Partition function of an Ising ferromagnet on a 3×4 square grid

Spins σ = ±1 on sites a to l have H = −ΣJσσ′ over 17 bonds.
J = 1: ab, ae, bc, bf, cd, cg, dh, ef, ei, fg, fj, gh, gk, hl, ij, jk, kl
Bound ln Z at kT = 2.

Bounds are rounded outwards (lower ones down, upper ones up), and the gaps between them come from the printed numbers.

As a trial state, keep only the tree ae, bf, cd, cg, ef, fg, fj, gh, gk, hl, ij. Correlations multiply along it, with t = tanh(1/2) = 0.4621, so the other bonds' J⟨σσ⟩ are: ab via ef, t³; bc via fg, t³; dh via cg, t³; ei via fj, t³; jk via fg, t³; kl via gh, t³. Gibbs–Bogoliubov adds (6t³)/T to 12 ln 2 + 11 ln cosh(1/2), so ln Z ≥ 9.935. Retuning the tree's correlations gives 10.271, with fg moving most, to 0.81.

If a random tree contains each bond with probability ρ, then H is the mean of tree models with couplings J/ρ, and convexity bounds ln Z from above. With the two trees
ab, ae, bf, cd, dh, ei, fg, gk, hl, ij, kl
ae, bc, cd, cg, ef, fg, fj, gh, ij, jk, kl
equally likely, ln Z ≤ 12 ln 2 + 6 ln cosh(1) + 5 ln cosh(1/2) ≤ 11.522. Over all 2,415 spanning trees, ρ is the effective resistance: 13/23 on fg; about 0.57 on bf, cg, fj, gk; 67/115 on ef, gh; 109/161 on bc, jk; about 0.71 on ab, ae, cd, dh, ei, hl, ij, kl. The unrounded values give 11.338.

Any n sites can hold Σρ ≤ n − 1, and within that limit the best ρ evens out |J|/ρ. The densest part is the whole graph, with Σ|J| = 17 for eleven tree bonds. So ln Z ≤ 12 ln 2 + 11 ln cosh(17/22) ≤ 11.320, whatever the signs.

Splitting Z by the relative signs of some spins merges them into one, which feels the sum of their fields. Each line bounds one branch's ln Z with its own best ρ, after any constant ΣJσσ′/T among the merged spins.
b = g: field a + 2c + 2f + h + k; 11 ln 2 + 2 ln cosh(1) + 8 ln cosh(13/16) ≤ 10.885
b = −g: field a − h − k; 11 ln 2 + 8 ln cosh(11/16) + 2 ln cosh(1/2) ≤ 9.623
b = g = l: field a + 2c + 2f + 2h + 2k; 10 ln 2 + 6 ln cosh(1) + 3 ln cosh(5/6) ≤ 10.47374
b = g = −l: field a + 2c + 2f; 10 ln 2 + 2 ln cosh(1) + 4 ln cosh(3/4) + 3 ln cosh(1/2) ≤ 9.19245
b = −g = l: field a; 10 ln 2 + 3 ln cosh(2/3) + 5 ln cosh(1/2) ≤ 8.15450
b = −g = −l: field a − 2h − 2k; 10 ln 2 + 2 ln cosh(1) + 5 ln cosh(7/10) + 2 ln cosh(1/2) ≤ 9.17562
b = g = l = e: field 2a + 2c + 3f + 2h + i + 2k; 9 ln 2 + ln cosh(3/2) + 7 ln cosh(1) ≤ 10.1303
b = g = l = −e: field 2c + f + 2h − i + 2k; 9 ln 2 + 4 ln cosh(1) + 3 ln cosh(5/6) ≤ 8.9131
b = g = −l = e: field 2a + 2c + 3f + i; 9 ln 2 + ln cosh(3/2) + 2 ln cosh(1) + 2 ln cosh(3/4) + 3 ln cosh(1/2) ≤ 8.8383
b = g = −l = −e: field 2c + f − i; 9 ln 2 + ln cosh(1) + 3 ln cosh(2/3) + 3 ln cosh(1/2) ≤ 7.6549
b = −g = l = e: field 2a + f + i; 9 ln 2 + ln cosh(1) + 3 ln cosh(2/3) + 3 ln cosh(1/2) ≤ 7.6549
b = −g = l = −e: field −f − i; 9 ln 2 + 3 ln cosh(2/3) + 3 ln cosh(1/2) ≤ 7.2212
b = −g = −l = e: field 2a + f − 2h + i − 2k; 9 ln 2 + 3 ln cosh(1) + 3 ln cosh(5/6) + 2 ln cosh(1/2) ≤ 8.7195
b = −g = −l = −e: field −f − 2h − i − 2k; 9 ln 2 + 2 ln cosh(1) + 3 ln cosh(5/6) + 2 ln cosh(1/2) ≤ 8.2857
The table sums Z over these branches and those of further splits, giving each its own retuned tree for the lower bound. The spins are picked greedily for the upper bound, in an untimed search. Gaps are relative to ln Z − 12 ln 2, which by enumeration is 2.374.
spins merged | ln Z ≥ | ln Z ≤ | gap | time
bg | 10.389 | 11.135 | 31% | 0.09 s
bgl | 10.501 | 10.974 | 20% | 0.1 s
bgle | 10.585 | 10.917 | 14% | 0.3 s
bglej | 10.665 | 10.737 | 3.0% | 0.2 s
bglejd | 10.691 | 10.692 | 0.042% | 0.1 s

Of six rings of 4 bonds, none is frustrated. Enumeration gives the levels −17 (×2), −13 (×8), −11 (×34), −9 (×64), … and ln Z = 10.692. Bethe's choice ρ = 1 gives 10.360, which the bounds already show to be too low. At other temperatures, without branching, ln Z is bounded as follows.
T | tree ≥ | exact | reweighted ≤
8 | 8.40 | 8.45 | 8.53
4 | 8.68 | 8.87 | 9.12
1 | 17.78 | 17.82 | 18.19
1/2 | 34.69 | 34.69 | 34.72